Bounds on the magnetization curve of the mixed-spin (1/2, 1) Heisenberg antiferromagnet on the stacked Union Jack lattice, J = (1, 3/4, 3/4, 1)

Spins 1/2 (A sites) and 1 (B sites) sit on the infinite stacked Union Jack lattice (identical layers directly above each other). Its 3D cell has two sites (A, B), and A(1,0,0) is A shifted by (1,0,0) cells. Each cell's eight bonds form four symmetry classes:
class 1, J₁ = 1: A–A(1,0,0), A–A(0,1,0) (in a layer, making sheets)
class 2, J₂ = 3/4: A–B, A–B(1,0,0), A–B(0,−1,0), A–B(1,−1,0) (in a layer, making sheets)
class 3, J₃ = 3/4: A–A(0,0,1) (between layers, making chains)
class 4, J₄ = 1: B–B(0,0,1) (between layers, making chains)
H = Σ J Sᵢ·Sⱼ − h Σ Sᶻᵢ counts each bond once, with ħ = 1. Bound the ground-state energy per site e at every h ≥ 0, and the field h* at which all spins become polarized.

Decimal bounds and ranges are rounded outwards (lower ends down, upper ends up). Gaps and the trial energy's size come from the rounded bounds.

Let c₁, c₂, c₃, c₄ be the mean of ⟨S·S⟩ over each class, and m that of ⟨Sᶻ⟩, which by site letter is m = (1/2)m(A) + (1/2)m(B). Then e = c₁ + (3/2)c₂ + (3/8)c₃ + (1/2)c₄ − hm. A piece with total spin T has Tᶻ ≤ T, so any rising line under its levels, plotted against T, is an operator inequality in Tᶻ. Averaged over the piece's symmetry copies, it holds for these means in any state. S₁, S₂, … are a piece's spins as listed, and a sum of spins shares its letter with its quantum number.

The bond A–A(1,0,0) has levels −3/4, 1/4 at T = 0, 1, so c₁ ≥ max[−3/4, 2m(A) − 3/4].
The bond A–B has levels −1, 1/2 at T = 1/2, 3/2, so c₂ ≥ max[−1, (3/2)m(A) + (3/2)m(B) − 7/4].
The bond A–A(0,0,1) likewise gives c₃ ≥ max[−3/4, 2m(A) − 3/4].
The bond B–B(0,0,1) has levels −2, −1, 1 at T = 0, 1, 2, so c₄ ≥ max[−2, 2m(B) − 2, 4m(B) − 3].
(a) On the braced square {A, B, A(−1,0,0), A(0,1,0)}, K = S₃+S₄ and T = S₁+S₂+K give S₁·S₂ + S₁·K + S₂·K = (1/2)T(T+1) − (1/2)K(K+1) − 11/8. Its lowest level for each T is −2, −1/2, 2 at T = 1/2, 3/2, 5/2, and Tᶻ averages to 3m(A) + m(B). So
  2c₁ + 3c₂ ≥ max[−2, (9/2)m(A) + (3/2)m(B) − 11/4, (15/2)m(A) + (5/2)m(B) − 17/4].
(b) On the 5-site piece {A, A(0,0,1), A(0,0,−1), A(−1,0,0), B}, K = S₄+S₅, L = S₂+S₃+K and T = S₁+L give 3S₁·L + S₄·S₅ = (3/2)T(T+1) − (3/2)L(L+1) + (1/2)K(K+1) − 5/2. Its lowest level for each T is −13/4, −19/4, −19/4, 17/4 at T = 0, 1, 2, 3, and Tᶻ averages to 4m(A) + m(B). So
  3c₁ + 4c₂ + 6c₃ ≥ max[−19/4, 36m(A) + 9m(B) − 91/4].
(c) On the 5-site piece {B, B(0,0,1), B(0,0,−1), A, A(−1,0,0)}, K = S₄+S₅, L = S₂+S₃+K and T = S₁+L give S₁·L + S₄·S₅ = (1/2)T(T+1) − (1/2)L(L+1) + (1/2)K(K+1) − 7/4. Its lowest level for each T is −11/4, −15/4, −15/4, −3/4, 13/4 at T = 0, 1, 2, 3, 4, and Tᶻ averages to 2m(A) + 3m(B). So
  c₁ + 2c₂ + 2c₄ ≥ max[−15/4, 6m(A) + 9m(B) − 39/4, 8m(A) + 12m(B) − 51/4].

Minimizing e under these, with c₁ ≤ 1/4, c₂ ≤ 1/2, c₃ ≤ 1/4, c₄ ≤ 1, |m(A)| ≤ 1/2 and |m(B)| ≤ 1, gives a broken line:
h | optimal c₁, c₂, c₃, c₄ | optimal m(A), m(B) | e ≥
0 to 3/14 | −3/4, −1/6, −11/36, −4/3 | 0, 1/3 | −57/32 − (1/6)h
3/14 to 9/4 | −49/76, −9/38, −71/228, −25/19 | 1/19, 13/38 | −1079/608 − (15/76)h
9/4 to 3 | 1/4, −5/6, −13/36, −7/6 | 1/36, 5/12 | −55/32 − (2/9)h
3 to 15/4 | 1/4, −5/6, −13/36, −1 | 0, 1/2 | −157/96 − (1/4)h
15/4 to 87/16 | 1/4, −23/36, −53/108, −1 | 7/54, 1/2 | −401/288 − (17/54)h
87/16 to 60/11 | 1/4, −7/12, −19/36, −1/3 | 1/9, 2/3 | −95/96 − (7/18)h
60/11 to 6 | −1/4, −1/8, −7/12, 1 | 1/12, 1 | −5/32 − (13/24)h
6 to 9 | −1/4, 0, −5/12, 1 | 1/6, 1 | 3/32 − (7/12)h
above 9 | 1/4, 1/2, 1/4, 1 | 1/2, 1 | 51/32 − (3/4)h
As e is concave in h, and its slope is at least −3/4, only the corners need proof, each by a positive combination of the inequalities. For example:
  h = 0: e = (1/16)c₁ + (1/4)(2c₁ + 3c₂) + (1/16)(3c₁ + 4c₂ + 6c₃) + (1/4)(c₁ + 2c₂ + 2c₄) ≥ −3/64 − 1/2 − 19/64 − 15/16 = −57/32
  h = 15/4: e = (1/48)(−c₁) + (3/8)(c₄ − 2m(B)) + (1/8)(c₄ − 4m(B)) + (5/24)(4c₁ + 6c₂ − 9m(A) − 3m(B)) + (1/16)(3c₁ + 4c₂ + 6c₃) ≥ −1/192 − 3/4 − 3/8 − 55/48 − 19/64 = −247/96
  h = 9: e = (5/4)(−m(B)) + (3/8)(c₃ − 2m(A)) + (1/2)(c₄ − 4m(B)) + (1/4)(4c₁ + 6c₂ − 15m(A) − 5m(B)) ≥ −5/4 − 9/32 − 3/2 − 17/8 = −165/32

Trial states give upper bounds. In the cone state the spins have azimuth 0° at A, 180° at B, advancing by 0°, 0° and 180° per cell along the axes, and one polar angle θ. So e ≤ −(35/32) sin²θ + (51/32) cos²θ − (3/4)h cos θ, which is least at cos θ = (6/43)h, up to 1.
State 1 has all spins up: c₁ = 1/4, c₂ = 1/2, c₃ = 1/4, c₄ = 1 and m = 3/4, so e ≤ 51/32 − (3/4)h.

The pieces are added one at a time below. Gaps are relative to 1.093, the size of the trial energy at h = 0. The last column is what the inequalities allow once e is at most the trial energy, before that is rounded.
h | e ≥ from bonds | with (a) | with (b) | with (c) | e ≤ | gap | m over its saturated value
0 | −3.532 | −2.282 | −2.136 | −1.782 | −1.093 (cone) | 63% | ≤ 0.50
2 | −3.532 | −2.323 | −2.303 | −2.170 | −1.303 (cone) | 79% | ≤ 0.70
4 | −4.032 | −2.782 | −2.652 | −2.652 | −1.930 (cone) | 66% | 0.04 to 0.87
6 | −4.532 | −3.407 | −3.407 | −3.407 | −2.977 (cone) | 39% | 0.26 to 0.97
8 | −5.032 | −4.573 | −4.573 | −4.573 | −4.406 (state 1) | 15% | 0.67 to 1.00

Above h = 9 the lower bound equals the polarized state's energy, so h* ≤ 9. The cone is lower than that state up to h = 43/6. Small tilts εu, with u = 1, 0 on A, B and reversed with each step along the first, second or third axis, do better. As Σ(uᵢ − uⱼ)² is 8, 4, 4 and 0 by class, they change a cell's energy by ε²/2 times hΣSᵢuᵢ² − ΣJSᵢSⱼ(uᵢ − uⱼ)² = (1/2)h − 17/4, which is negative for h < 17/2. So 8.500 ≤ h* ≤ 9.000.